Casimir bounds for a Heisenberg magnet on a graph of eight sites and eight bonds

Site i has spin sᵢ and spin vector Sᵢ (ħ = 1). Enclose the lowest eigenvalue E₀ of
  (a) H = S₁·S₂ + S₂·S₃ + S₂·S₄ + S₃·S₅ + S₃·S₆ + S₄·S₆ + S₄·S₇ + S₆·S₈, with all spins 3/2
  (b) H = 5S₁·S₂ + 3S₂·S₃ + 3S₂·S₄ + 5S₃·S₅ + 5S₃·S₆ + 5S₄·S₆ + 5S₄·S₇ + 3S₆·S₈, with all spins 1/2
  (c) H = S₁·S₂ + 2S₂·S₃ + 2S₂·S₄ + S₃·S₅ + 2S₃·S₆ + 2S₄·S₆ + S₄·S₇ + S₆·S₈, with all spins 1/2

Bounds are rounded outwards (lower ones down, upper ones up). Percentages come from the rounded numbers as printed.

(a) Giving each term its own lowest eigenvalue, E₀ ≥ −30. Larger blocks can do better, and the addition of angular momenta solves some of them.

If the spins of two groups of sites add up to p ≥ q, the scalar product of their spin vectors is at least −q(p + 1). Allowing stars (a site with some of its neighbours), write H as the sum of the left sides in
  S₃·S₅ ≥ −(3/2)·(5/2) = −15/4
  S₄·S₇ ≥ −15/4
  S₂·(S₁ + S₃ + S₄) ≥ −(3/2)·(11/2) = −33/4
  S₆·(S₃ + S₄ + S₈) ≥ −33/4
So E₀ ≥ −24. Allowing bipartite blocks (two groups with every bond between them) gains nothing.

For an upper bound, take the state with
  S₂ + S₆ + S₇ (spin 9/2) and S₄ coupled to spin 3 down, with scalar product −33/4 and ⟨S₂ᶻ⟩ = ⟨S₆ᶻ⟩ = ⟨S₇ᶻ⟩ = −11/8, ⟨S₄ᶻ⟩ = 9/8
  S₁ᶻ = S₃ᶻ = S₈ᶻ = 3/2, S₅ᶻ = −3/2
In a group of sites at its largest spin p, Sᵢ acts as sᵢ/p times the group's spin, and an inner bond gives sᵢsⱼ. The moments follow from a rule: if spins p and q are coupled to total spin S with Sᶻ = S, the first has the mean z component [S(S+1) + p(p+1) − q(q+1)]/(2S + 2). A bond between separate factors of the state gives ⟨Sᵢᶻ⟩⟨Sⱼᶻ⟩. This gives ⟨H⟩ = (3/2)·(−11/8) + (−11/8)·(3/2) − 11/4 + (3/2)·(−3/2) + (3/2)·(−11/8) − 11/4 − 11/4 + (−11/8)·(3/2) = −75/4 = −18.75.

Hence −24 ≤ E₀ ≤ −18.75, a gap of 28% of the trial energy's depth below the spectrum's mean (at 0).

(b) Term by term, E₀ ≥ −51/2.

Allowing stars, write H as the sum of the left sides in
  5S₁·S₂ ≥ −5·(1/2)·(3/2) = −15/4
  2S₃·S₅ ≥ −2·(1/2)·(3/2) = −3/2
  2S₄·S₇ ≥ −3/2
  S₆·S₈ ≥ −(1/2)·(3/2) = −3/4
  3S₃·(S₂ + S₅ + S₆) ≥ −3·(1/2)·(5/2) = −15/4
  3S₄·(S₂ + S₆ + S₇) ≥ −15/4
  2S₆·(S₃ + S₄ + S₈) ≥ −2·(1/2)·(5/2) = −5/2
The shared terms add up: 2 + 3 = 5 for S₃·S₅, S₄·S₇; 1 + 2 = 3 for S₆·S₈; 3 + 2 = 5 for S₃·S₆, S₄·S₆. So E₀ ≥ −35/2 = −17.5. Allowing bipartite blocks gains nothing.

For an upper bound, take a + 2b + c, where a = (1,2)(3,5)(4,6)(7,8), b = (1,2)(3,5)(4,7)(6,8), c = (1,2)(3,6)(4,7)(5,8) are products of singlets (↑↓ − ↓↑)/√2. Between two of them, Sᵢ·Sⱼ is −3/4 or 3/4 times the overlap if their bonds link i to j in an odd or even number of steps, and otherwise 0. So
  ⟨a|H|a⟩ = (3/4)(−5 − 5 − 5) = −45/4
  ⟨a|b⟩ = 1/2, ⟨a|H|b⟩ = (3/8)(−5 − 5 − 5 − 5 − 3) = −69/8
  ⟨a|c⟩ = 1/4, ⟨a|H|c⟩ = (3/16)(−5 − 5 − 5 − 5 − 5 − 3) = −21/4
  ⟨b|H|b⟩ = (3/4)(−5 − 5 − 5 − 3) = −27/2
  ⟨b|c⟩ = 1/2, ⟨b|H|c⟩ = (3/8)(−5 − 5 − 5 − 5 − 3) = −69/8
  ⟨c|H|c⟩ = (3/4)(−5 − 5 − 5) = −45/4
and ⟨H⟩ = [−45/4 + 4·(−69/8) + 2·(−21/4) + 4·(−27/2) + 4·(−69/8) − 45/4]/[1 + 4·(1/2) + 2·(1/4) + 4 + 4·(1/2) + 1] = −104/7 ≤ −14.8571.

Hence −17.5 ≤ E₀ ≤ −14.8571, a gap of 18% of the trial energy's depth below the spectrum's mean (at 0). Numerically (uncertified) E₀ ≈ −15.3467, so the lower bound has 81% of the slack.

(c) Term by term, E₀ ≥ −9.

Allowing stars, write H as the sum of the left sides in
  S₂·(S₁ + S₃ + S₄) ≥ −(1/2)·(5/2) = −5/4
  S₃·(S₂ + S₅ + S₆) ≥ −5/4
  S₄·(S₂ + S₆ + S₇) ≥ −5/4
  S₆·(S₃ + S₄ + S₈) ≥ −5/4
Here 1 + 1 = 2 for S₂·S₃, S₂·S₄, S₃·S₆, S₄·S₆. So E₀ ≥ −5. Allowing bipartite blocks gains nothing.

For an upper bound, take −3a + 4b + 4c − 2d, where a = (1,2)(3,5)(4,6)(7,8), b = (1,5)(2,4)(3,6)(7,8), c = (1,5)(2,3)(4,7)(6,8), d = (1,5)(2,8)(3,7)(4,6). So
  ⟨a|H|a⟩ = (3/4)(−1 − 1 − 2) = −3
  ⟨a|b⟩ = −1/4, ⟨a|H|b⟩ = (−3/16)(−1 − 2 − 2 − 1 − 2 − 2) = 15/8
  ⟨a|c⟩ = −1/4, ⟨a|H|c⟩ = (−3/16)(−1 − 2 − 1 − 2 − 1 − 1) = 3/2
  ⟨a|d⟩ = 1/4, ⟨a|H|d⟩ = (3/16)(−1 − 2 − 1 − 2) = −9/8
  ⟨b|H|b⟩ = (3/4)(−2 − 2) = −3
  ⟨b|c⟩ = 1/4, ⟨b|H|c⟩ = (3/16)(−2 − 2 − 2 − 2 − 1 − 1) = −15/8
  ⟨b|d⟩ = −1/4, ⟨b|H|d⟩ = (−3/16)(−2 − 2 − 2 − 2 − 1 − 1) = 15/8
  ⟨c|H|c⟩ = (3/4)(−2 − 1 − 1) = −3
  ⟨c|d⟩ = −1/4, ⟨c|H|d⟩ = (−3/16)(−2 − 2 − 2 − 2 − 1 − 1) = 15/8
  ⟨d|H|d⟩ = (3/4)(−2) = −3/2
and ⟨H⟩ = [9·(−3) − 24·(15/8) − 24·(3/2) + 12·(−9/8) + 16·(−3) + 32·(−15/8) − 16·(15/8) + 16·(−3) − 16·(15/8) + 4·(−3/2)]/[9 − 24·(−1/4) − 24·(−1/4) + 12·(1/4) + 16 + 32·(1/4) − 16·(−1/4) + 16 − 16·(−1/4) + 4] = −687/152 ≤ −4.5197.

Hence −5 ≤ E₀ ≤ −4.5197, a gap of 11% of the trial energy's depth below the spectrum's mean (at 0). Numerically E₀ ≈ −4.8201, so the upper bound has 63% of the slack.